A donor in an oblate valley and a magnetic field

The masses along x, y and z are 1, 1 and 0.5. In effective atomic units H = ½(p_x + A_x)² + ½(p_y + A_y)² + p_z² − 1/r, with A = 0.25(−y, x, 0) for a field B = 0.5. Enclose E, the lowest level with L_z = m = −1 and odd parity under z → −z, in the 3D continuum.

Bounds are rounded outwards (lower ones down, upper ones up). Gaps and percentages come from the printed numbers.

Without the attraction the spectrum starts at E₀ = 0.25, the lowest Landau level.

Lowering every inverse mass to 1 and dropping the harmonic term leaves a Coulomb level with n = 3, so E ≥ −1/(2·1·3²) − 0.25 ≥ −0.3056. The kinetic energy contains ½(p_x² + p_y² + p_z²) and ½p_z². Each can take part of the charge, as a Coulomb problem in 3 and 1 dimensions with n ≥ 3 and 1. Shares in the ratio 9 : 1 give E ≥ −1/20 − 0.25 ≥ −0.3000. From above, the trial function r² e^(−λr) with nℓ = 3d has ⟨H⟩ = (5/7)λ² − (1/3)λ − 0.25 + 0.25/λ², and λ = 0.83 gives E ≤ 0.3284.

To prove E ≥ ε, show that H − ε has no negative eigenvalue. For a share t of the kinetic energy, write H − ε = [t(p² + λ²)/2 − 1/r] + W. The bracket is diagonal in the Sturmians, which are Coulomb functions with the common exponent λ and ⟨1/r⟩ = 1. Its entries are tλn − 1, with n = radial nodes + ℓ + 1, so only the first few are negative. W is a sum of squares ‖Xψ‖². Projecting each Xψ on a few Sturmians can only lower it, and leaves a finite matrix (Bazley–Fox).

Take t = 1, λ = 0.15 and ε = −0.2613, so that W = 0.03125(x² + y²) + 0.5p_z² + 0.00005. Drop the last term, which is positive. Let c₁ to c₈ be ψ's coefficients on (nℓ) = 3d, 4d, 5d, 5g, 6d, 6g, 7d, 7g. The bracket is nonnegative on all others, and on these it gives
  −0.55c₁² − 0.4c₂² − 0.25c₃² − 0.25c₄² − 0.1c₅² − 0.1c₆² + 0.05c₇² + 0.05c₈².
Projected on n ≤ 5, the term in x² + y² adds
  222.2(c₁ − (√6/2)c₂ + (√21/7)c₃ − (5√14/28)c₄ − (√14/28)c₅ + (√35/28)c₆)²
  + 333.3(c₂ − (3√14/7)c₃ + (5√21/63)c₄ + (3√21/14)c₅ − 0.7476c₆ − (√21/21)c₇ + 0.2697c₈)²
  + 144.4(c₃ − (31√6/52)c₅ + (3√6/13)c₇)²
  + 167.2(c₄ − (7√10/26)c₆ + (2√55/65)c₈)²
  + 33.65(c₅ − (2/3)c₇)²
  + 107.7(c₆ − (√22/11)c₈)².
The term in p_z² adds
  0.09500(c₁ + (17√6/114)c₂ − 0.1149c₃ − 0.7033c₄ − (2√14/133)c₅ − (5√35/133)c₆)²
  + 0.1007(c₂ + (9√14/119)c₃ + (2√21/357)c₄ − (4√21/119)c₅ − 0.6089c₆)²
  + 0.06807(c₃ + (√6/27)c₄ + (√6/4)c₅ + (2√15/27)c₆)²
  + 0.04167(c₄ + (√10/10)c₆)²
  + 0.03750(c₅)²
  + 0.03750(c₆)².
The sum has the diagonal 222, 666, 1097, 310, 667, 425, 77.0, 52.6. Eliminating c₈ down to c₁ gives the pivots 52.6, 69.7, 21.9, 51.4, 2.61, 25.3, 10.7, 0.725. With no negative pivots, E ≥ −0.2613.

Now every square is projected on n ≤ N + 1 and ℓ ≤ max ℓ + 1. The upper bound is Rayleigh–Ritz's on n ≤ N, with its own λ, and both are checked in interval arithmetic.
N | max ℓ | functions | λ | t | lower | upper | gap/binding | seconds, given λ
3 | 2 | 1 | 1 | 0.17 | 0.079 | 0.33 | 2.0 | 0.09
4 | 3 | 2 | 0.95 | 0.16 | 0.095 | 0.30 | 1.7 | 0.1
5 | 4 | 4 | 0.9 | 0.15 | 0.106 | 0.191 | 0.69 | 0.09
7 | 6 | 9 | 0.9 | 0.14 | 0.1181 | 0.153 | 0.28 | 0.1
9 | 8 | 16 | 1 | 0.12 | 0.1231 | 0.139 | 0.13 | 0.1
12 | 11 | 30 | 1.2 | 0.1 | 0.1253 | 0.1315 | 0.050 | 0.1
16 | 15 | 56 | 1.2 | 0.1 | 0.12642 | 0.1277 | 0.010 | 0.1
22 | 19 | 108 | 1.5 | 0.075 | 0.126600 | 0.12686 | 0.0021 | 0.2
30 | 23 | 198 | 2 | 0.049 | 0.1266281 | 0.126682 | 4.4e-4 | 0.2
42 | 29 | 378 | 2 | 0.049 | 0.12663337 | 0.1266387 | 4.3e-5 | 0.5
57 | 37 | 684 | 2.5 | 0.034 | 0.12663380 | 0.12663407 | 2.2e-6 | 1
The binding energy obeys 0.12336593 ≤ E₀ − E ≤ 0.12336620, and relative gaps use its lower end. The earlier lower bounds fall short of the best upper one by 350% (heaviest mass), 346% (split charge) and 314% (the worked projection).

At N = 30 and ε = 0.1266281, W = 0.4755|p_x − ip_y − 0.25i(x − iy)|² + 0.00153125(x² + y²) + 0.9755p_z² + 0.0008719. Without the term in |p_x − ip_y − 0.25i(x − iy)|², the bound is 0.108; without x² + y², the bound is 0.114; without p_z², the bound is −0.13.

Keeping only the lowest angular momenta, at N = 30 and the same λ, with t searched afresh:
max ℓ | its weight in ψ at N = 57 (uncertified) | lower | upper
2 | 0.5362 | 0.069 | 0.29
4 | 0.2811 | 0.109 | 0.184
6 | 0.1135 | 0.1217 | 0.150
8 | 0.0431 | 0.1244 | 0.137
10 | 0.0162 | 0.12571 | 0.1314

The best Ritz function's moments (uncertified), with the first trial's in brackets, are ⟨1/r⟩ ≈ 0.190 (0.277), ⟨x² + y²⟩ ≈ 7.55 (11.6), ⟨z²⟩ ≈ 38.5 (8.71), ⟨p_x² + p_y²⟩ ≈ 0.531 (0.394) and ⟨p_z²⟩ ≈ 0.0654 (0.295).

Other levels, bounded the same way:
sector | level | lower | upper | level − E ≥ | ≤
m = 0, even in z | 1 | −0.32479 | −0.32473 | −0.45143 | −0.45136
m = 0, odd in z | 1 | 0.09965 | 0.09966 | −0.02699 | −0.02697
m = −1, even in z | 1 | −0.06126 | −0.06125 | −0.18790 | −0.18788

Varying B:
B | E₀ | binding at least | at most
0.15 | 0.075 | 0.09170 | 0.09171
0.35 | 0.175 | 0.11344 | 0.11345
0.5 | 0.25 | 0.12336 | 0.12337
0.7 | 0.35 | 0.13297 | 0.13300